Delsarte–Yudin bounds for 83 axes on ℝP³ with the Yukawa repulsion exp(−3r)/r

N = 83 undirected axes in ℝ⁴ act as classical particles. Two at an angle θ have the distance r = sin θ. (As unit quaternions they are orientations of a rigid body, and θ is half the rotation angle.) The energy E sums exp(−3r)/r over all 3403 pairs, and E₀ is its minimum.

Bounds are rounded outwards (lower ones down, upper ones up). Gaps come from the printed bounds, and shares of the gap are rounded so that they add up.

Write exp(−3r)/r as f(t), with t = cos²θ. The zonal polynomials of ℝP³ are P₁ = (4t − 1)/3, P₂ = (16t² − 12t + 1)/5, P₃ = (64t³ − 80t² + 24t − 1)/7, P₄ = (256t⁴ − 448t³ + 240t² − 40t + 1)/9, P₅ = (1024t⁵ − 2304t⁴ + 1792t³ − 560t² + 60t − 1)/11, P₆ = (4096t⁶ − 11264t⁵ + 11520t⁴ − 5376t³ + 1120t² − 84t + 1)/13, … By the addition theorem, each structure factor S_k = 1 + (2/83) Σ_pairs P_k(t) is a sum of squares. For h = Σ c_k P_k,
E = 3444.5 c₀ − 41.5 h(1) + Σ_pairs (f − h) + 41.5 Σ_(k≥1) c_k S_k,
so E₀ ≥ 3444.5 c₀ − 41.5 h(1) if h ≤ f and c₁, c₂, … ≥ 0.

Where should h touch f? The uniform moments are ⟨t^j⟩ = 1/4, 1/8, 5/64, 7/128, 21/512, 33/1024, … If S₁ to S_m vanished, a particle's 82 partners would have Σ t^j = 83⟨t^j⟩ − 1 = 79/4, 75/8, 351/64, 453/128, 1231/512, 1715/1024, … up to j = m. Rule m, the Gauss or Radau quadrature for these sums, puts w partners at each root t of a polynomial. As f's derivatives are nonnegative, its Hermite interpolant there is an h ≤ f. Each has c_k ≥ 0, and proves E₀ ≥ 41.5 Σ w f. The last column is the rule's own 1 + Σ w P_(m+1)(t), which no real configuration can make negative. All entries are calculated from the unrounded t and w.
m | polynomial | t (w) | f(t) | lower bound | S_(m+1)
1 | 328t − 79 | 0.241 (82) | 0.08407 | 286 | −15
2 | t(158t − 75) | 0 (40.39), 0.475 (41.61) | 0.04979, 0.1568 | 354.2 | −9.5
3 | 1168t² − 816t + 63 | 0.088 (58.04), 0.610 (23.96) | 0.05972, 0.2462 | 388.5 | −6.1
4 | t(336t² − 304t + 51) | 0 (26.04), 0.222 (40.08), 0.682 (15.88) | 0.04979, 0.08050, 0.3271 | 403.20 | −3.2
5 | 3072t³ − 3280t² + 816t − 27 | 0.039 (40.39), 0.317 (28.97), 0.712 (12.64) | 0.05387, 0.1013, 0.3724 | 407.48 | 0.13
At m = 6 the rule needs w = −6.9 at t = 0. Rule 5 has S₇ = 7.1, S₈ = −3.2, S₉ = 0.89, S₁₀ = 0.97, S₁₁ = 1.1.

For an explicit h of degree 5, round the nodes to 0.05, 0.05, 0.3, 0.3, 0.7, 0.7 (doubled where h is tangent). Calculated unrounded and shown to 5 decimals, f's divided differences are
order 0: 0.05511, 0.05511, 0.09714, 0.09714, 0.35304, 0.35304
order 1: 0.11382, 0.1681, 0.24353, 0.63975, 1.55523
order 2: 0.2171, 0.30174, 0.99055, 2.28869
order 3: 0.33856, 1.05971, 3.24534
order 4: 1.10946, 3.36251
order 5: 3.46623
h = 0.05511 + 0.11382(t − 0.05) + 0.2171(t − 0.05)² + 0.33856(t − 0.05)²(t − 0.3) + 1.10946(t − 0.05)²(t − 0.3)² + 3.46623(t − 0.05)²(t − 0.3)²(t − 0.7)
= 0.04941 + 0.11772t − 0.15554t² + 1.78899t³ − 3.74326t⁴ + 3.46623t⁵
= 0.13663 + 0.44122 P₁ + 0.45738 P₂ + 0.30851 P₃ + 0.14259 P₄ + 0.03723 P₅.
Here f − h = (t − 0.05)²(t − 0.3)²(t − 0.7)² f⁽⁶⁾(ξ)/720 ≥ 0, h(1) = 1.524 and E₀ ≥ 407.3.

Rule 5 violates S₈ ≥ 0. Linear programs go further, with h ≤ f proved in interval arithmetic.
degree | k > 5 held at S_k ≈ 0 | nearest shells t (w) with w ≥ 0.01, uncertified | lower bound | next S_k ≤ −0.002 (k ≤ 20) | seconds
8 | 8 | 0.067 (31.45), 0.333 (26.57), 0.715 (12.3) | 407.75 | S₉ = −2.3 | 0.03
9 | 8, 9 | 0.153 (16.81), 0.36 (21.76), 0.718 (11.93) | 407.993 | S₁₀ = −0.98 | 0.03
10 | 8, 9, 10 | 0.214 (15.32), 0.38 (17.59), 0.719 (11.76) | 408.077 | S₁₃ = −0.93 | 0.04
13 | 8, 9, 10, 13 | 0.223 (15.03), 0.382 (16.99), 0.719 (11.75) | 408.081 | S₁₆ = −0.86 | 0.05
20 | 8, 9, 10, 13, 16, 19 | 0.226 (14.75), 0.383 (16.81), 0.719 (11.74) | 408.082 | – | 0.07

The best of 1000 numerical descents has, numerically, 43 kinds of site, with t from 0 to 0.784. Its verified energy gives 408.082 ≤ E₀ ≤ 408.906. Random positions average 543.5, so the correlation energy (the amount that the upper bound saves) is 134.6. Relative to the correlation energy, the gap is 91% at degree 1, 41% at 2, 15% at 3, 4.2% at 4, 1.1% at 5, 0.86% at 8, 0.68% at 9, 0.62% at 10, 0.61% at 13 and 0.61% at 20.

Of the remaining gap of 0.824, Σ (f − h) supplies 63.6% (all shares are uncertified, and from unrounded values). Here the trial's pairs are assigned to the relaxed optimum's nearest shell in t:
r | partners, relaxed | partners, trial | share of gap
0.530 | 11.7 | 12.17 | 59.9%
0.786 | 16.8 | 16.87 | 3.5%
0.880 | 14.8 | 14.53 | 0.2%
0.963 | 12.9 | 11.9 | under 0.1%
0.984 | 18.8 | 15.88 | under 0.1%
1.000 | 6.91 | 10.65 | under 0.1%
The S_k supply 36.4%, with 1.0% from those that the next table leaves out. Forbidding P_k at degree 20 adds the last column to the relative gap. A 0 means zero within the solvers' tolerance.
k | c_k | relaxed S_k | trial S_k | share of gap | loss
1 | 0.447 | 0 | 0.0013 | 2.8% | 161%
2 | 0.467 | 0 | 0.00061 | 1.5% | 79%
3 | 0.320 | 0 | 0.0016 | 2.6% | 34%
4 | 0.153 | 0 | 0.0047 | 3.7% | 14%
5 | 0.0422 | 0 | 0.019 | 4.0% | 3.1%
6 | 0 | 1.0 | 1.5 | 0% | 0
7 | 0 | 4.2 | 3.4 | 0% | 0
8 | 0.00797 | 0 | 0.22 | 9.0% | 0.30%
9 | 0.00774 | 0 | 0.17 | 6.8% | 0.23%
10 | 0.00274 | 0 | 0.36 | 5.0% | 0.052%

No slack term can exceed the gap, so a ground state has every r ≥ 0.24 (by interval bounds on the last f − h; the trial's least is 0.465) and S₁ ≤ 0.824/(41.5c₁) ≤ 0.045.